Bottom of the lowest band, from local energies, in a tetragonal lattice with space group P4bm

A particle in the infinite continuum has H = −∇² + V, where

V = −0.8 C₁ − 0.8 C₂ + 0.5 C₃
C₁ = cos z
C₂ = sin z
C₃ = sin 2x sin y cos z − sin x sin 2y cos z

The coordinates are the phases bᵢ·r of the cell's reciprocal basis, so ∇² = ∂x² + ∂y² + 0.75∂z², with energies in units of ħ²b₁²/2m. Reciprocal vectors G = (h, j, l) have integer entries, and |G|² = h² + j² + 0.75l². Bound the least energy E₀, which is measured from V's mean.

Bounds are rounded outwards (lower ones down, upper ones up). Percentages come from the printed numbers.

Term by term V ≥ −(0.8×1 + 0.8×1 + 0.5×2) = −2.6, and subdividing the cell proves V ≥ v = −1.77. To improve on E₀ ≥ −1.77, write H = (∇ + ∇S)†·(∇ + ∇S) + ε, with S real and periodic. Here ε = V + ∇²S − |∇S|² is the local energy of exp(−S). The first term is nonnegative and annihilates exp(−S), so min ε ≤ E₀ ≤ max ε (Barta).

Build S from C₁, C₂ and C₃. Each symmetrized wave C below has −∇²C = tC, so its coefficient in ∇Cᵢ·∇Cⱼ is that in CᵢCⱼ times (tᵢ + tⱼ − t)/2.

wave | t | size at most
C₁ | 0.75 | 1
C₂ | 0.75 | 1
C₃ | 5.75 | 2
C₄ = cos x cos y | 2 | 1
C₅ = cos 2z | 3 | 1
C₆ = sin 2z | 3 | 1
C₇ = cos 2x + cos 2y | 4 | 2
C₈ = sin 2x sin y − sin x sin 2y | 5 | 2
C₉ = cos x cos y cos 2z | 5 | 1
C₁₀ = cos 2x cos 2z + cos 2y cos 2z | 7 | 2
C₁₁ = sin 2x sin y cos 2z − sin x sin 2y cos 2z | 8 | 2
C₁₂ = sin 2x sin y sin 2z − sin x sin 2y sin 2z | 8 | 2
C₁₃ = cos 3x cos y + cos x cos 3y | 10 | 2
C₁₄ = cos 3x cos y cos 2z + cos x cos 3y cos 2z | 13 | 2
C₁₅ = cos 4x + cos 4y | 16 | 2
C₁₆ = cos 3x cos 3y | 18 | 1
C₁₇ = cos 4x cos 2z + cos 4y cos 2z | 19 | 2
C₁₈ = cos 4x cos 2y + cos 2x cos 4y | 20 | 2
C₁₉ = cos 3x cos 3y cos 2z | 21 | 1
C₂₀ = cos 4x cos 2y cos 2z + cos 2x cos 4y cos 2z | 23 | 2

C₁² = 1/2 + (1/2) C₅, so |∇C₁|² = 3/8 − (3/8) C₅
C₁C₂ = (1/2) C₆, so ∇C₁·∇C₂ = −(3/8) C₆
C₁C₃ = (1/2) C₈ + (1/2) C₁₁, so ∇C₁·∇C₃ = (3/8) C₈ − (3/8) C₁₁
C₂² = 1/2 − (1/2) C₅, so |∇C₂|² = 3/8 + (3/8) C₅
C₂C₃ = (1/2) C₁₂, so ∇C₂·∇C₃ = −(3/8) C₁₂
C₃² = 1/4 − (1/4) C₄ + (1/4) C₅ − (1/8) C₇ − (1/4) C₉ − (1/8) C₁₀ + (1/4) C₁₃ + (1/4) C₁₄ − (1/8) C₁₅ − (1/4) C₁₆ − (1/8) C₁₇ + (1/8) C₁₈ − (1/4) C₁₉ + (1/8) C₂₀, so |∇C₃|² = 23/16 − (19/16) C₄ + (17/16) C₅ − (15/32) C₇ − (13/16) C₉ − (9/32) C₁₀ + (3/16) C₁₃ − (3/16) C₁₄ + (9/32) C₁₅ + (13/16) C₁₆ + (15/32) C₁₇ − (17/32) C₁₈ + (19/16) C₁₉ − (23/32) C₂₀

For S = s₁C₁ + s₂C₂ + s₃C₃, ε has mean −0.375 s₁² − 0.375 s₂² − 1.4375 s₃², and its terms include C₁ times −0.8 − 0.75 s₁, C₂ times −0.8 − 0.75 s₂ and C₃ times 0.5 − 5.75 s₃.

The coefficients −16/15, −16/15 and 2/23 would make ∇²S cancel V. Tuned for a term-by-term estimate, S = −0.38 C₁ − 0.35 C₂ + 0.087 C₃ gives
ε = −0.1109679375 − 0.515 C₁ − 0.5375 C₂ − 0.00025 C₃ + 0.0089881875 C₄ + 0.0001704375 C₅ + 0.09975 C₆ + 0.00354796875 C₇ + 0.024795 C₈ + 0.0061498125 C₉ + 0.00212878125 C₁₀ − 0.024795 C₁₁ − 0.0228375 C₁₂ − 0.0014191875 C₁₃ + 0.0014191875 C₁₄ − 0.00212878125 C₁₅ − 0.0061498125 C₁₆ − 0.00354796875 C₁₇ + 0.00402103125 C₁₈ − 0.0089881875 C₁₉ + 0.00544021875 C₂₀.
The waves add up to at most 1.3754 in size, so E₀ ≥ −1.487.

Tuned for the true minimum, S = −0.48 C₁ − 0.51 C₂ + 0.083 C₃ gives
ε = −0.1938404375 − 0.44 C₁ − 0.4175 C₂ + 0.02275 C₃ + 0.0081806875 C₄ − 0.0184570625 C₅ + 0.1836 C₆ + 0.00322921875 C₇ + 0.02988 C₈ + 0.0055973125 C₉ + 0.00193753125 C₁₀ − 0.02988 C₁₁ − 0.0317475 C₁₂ − 0.0012916875 C₁₃ + 0.0012916875 C₁₄ − 0.00193753125 C₁₅ − 0.0055973125 C₁₆ − 0.00322921875 C₁₇ + 0.00365978125 C₁₈ − 0.0081806875 C₁₉ + 0.00495146875 C₂₀.
At (π/2, π/2, 0), ε ≈ −0.690, and subdivision proves −0.697 ≤ ε ≤ 0.64 everywhere.

Since min ε is concave in S, it can be maximized numerically, and then proved by subdivision. The listed waves join S in order of their terms' sizes in the last ε above. The shortfall is measured from the upper end of −0.54705 ≤ E₀ ≤ −0.54704, which Ritz's method and a Schur complement give in 509 fully symmetric functions (the ground state is positive, so it has that symmetry).

waves in S | rounded coefficients of C₁, C₂, C₃ | E₀ ≥ | relative shortfall | time
C₁, C₂ and C₃ | −0.48, −0.50, 0.083 | −0.696 | 27% | 0.1 s
+ C₆, C₁₂ | −0.66, −0.69, 0.088 | −0.631 | 15% | 0.3 s
+ C₅, C₈, C₁₁ | −0.69, −0.66, 0.081 | −0.592 | 8.2% | 0.6 s
+ C₄, C₇, C₁₈, C₁₉, C₂₀ | −0.68, −0.66, 0.082 | −0.580 | 6.0% | 0.8 s
+ C₉, C₁₀, C₁₃, C₁₄, C₁₅, C₁₆, C₁₇ | −0.67, −0.66, 0.083 | −0.572 | 4.6% | 0.9 s
+ 20 more from the previous row's ε | −0.78, −0.76, 0.084 | −0.5534 | 1.2% | 1.5 s

Add one wave to C₁, C₂ and C₃ and optimize again, for six of the 17 others. C₆ with a rounded coefficient of 0.053 gives E₀ ≥ −0.638 (removing 39% of the shortfall), C₈ with 0.012 gives −0.650 (31%), C₁₁ with −0.0074 gives −0.671 (17%) and C₂₀ with 0.00080 gives −0.683 (8.7%). C₅ and C₁₂ each remove little or nothing.

Second-order perturbation theory gives −0.8²×(1/2)/0.75 − 0.8²×(1/2)/0.75 − 0.5²×(1/4)/5.75 ≈ −0.8642, which is provably too low, by about 58% of |E₀|.